Is there a bond in the 14qφg state of He₂³⁺?

An electron in ℝ³ has H = −½Δ − 2/r_A − 2/r_B in atomic units, with A and B fixed R apart. In ξ = (r_A+r_B)/R and η = (r_B−r_A)/R, the level that becomes 14q in the united atom, 14qφg, has axial angular momentum m = 3, one node in ξ and 9 nodes in η. With its energy E(R), does W = E + 4/R have a well, or dip under its limit at infinite R?

Bounds are rounded outwards (lower ones down, upper ones up), with distances after "good to" rounded up. The percentage and the limit on t come from the printed numbers, and are rounded down.

At large R, 14qφg becomes the antisymmetric pair of n = 9 parabolic states with n₁ = 1, n₂ = 4, at −2/81. There W ≈ −2/81 + 2/R − 81/(2R²) + 1053/(2R³) (uncertified), which repels at long range through the charges 2 and 1 of the fragments.

With E = −2p²/R², 2r_Ar_B(H−E) is the sum of X = −∂(ξ²−1)∂ + 9/(ξ²−1) + p²(ξ²−1) − 4Rξ on ξ > 1 and Y = −∂(1−η²)∂ + 9/(1−η²) + p²(1−η²) on |η| < 1. X's second eigenvalue α and Y's tenth β grow with p and cancel at the level, so 14qφg lies above a trial energy exactly when α + β > 0 there. On Laguerre and Legendre series, X and Y are diagonal plus a sum of squares. Dropping the squares beyond a cut gives exact floors under α and β, and zeroing the coefficients beyond it gives ceilings. At R = 104, cuts at N Laguerre and L Legendre terms of the right parity give:
N | L | W ≥ | W ≤ | above −2/81?
3 | 6 | −0.0186 | −0.0056 | yes
4 | 7 | −0.0106 | −0.0073 | yes
4 | 8 | −0.0088 | −0.0077 | yes
5 | 9 | −0.0079 | −0.0078 | yes

By the virial theorem the product RE falls as R grows, with slope −⟨−½Δ⟩. So a floor under E at R keeps W ≥ −2/81 inwards as far as (RE + 4)/(−2/81). From R = 400:
E(400) ≥ −0.03, so RW ≥ 400×(−0.03) + 4 = −8, good to 324.
E(324) ≥ −0.0313, so RW ≥ 324×(−0.0313) + 4 = −6.1412, good to 249.
E(249) ≥ −0.0334, so RW ≥ 249×(−0.0334) + 4 = −4.3166, good to 175.
E(175) ≥ −0.0375, so RW ≥ 175×(−0.0375) + 4 = −2.5625, good to 104.
E(104) ≥ −0.0463, so RW ≥ 104×(−0.0463) + 4 = −0.8152, good to 34.
E(34) ≥ −0.044, so RW ≥ 34×(−0.044) + 4 = 2.504, which isn't negative.
These 6 steps (0.1 s) prove W ≥ −2/81 for all R ≤ 400. They exclude neither a well above −2/81 nor one beyond 400. The 2/R alone would allow steps of 2/(2/81) ≈ 81; the first is 76, and the shortest but the last 70.

At R = 104, E ≤ −0.04629 lies at least 0.0215 under −2/81, which is at least 55.9% of the repulsion 4/104. Multiplying both charges by t and dividing R by t multiplies E by t² and the repulsion by t³, so 14qφg would dip under its limit for t < 0.559.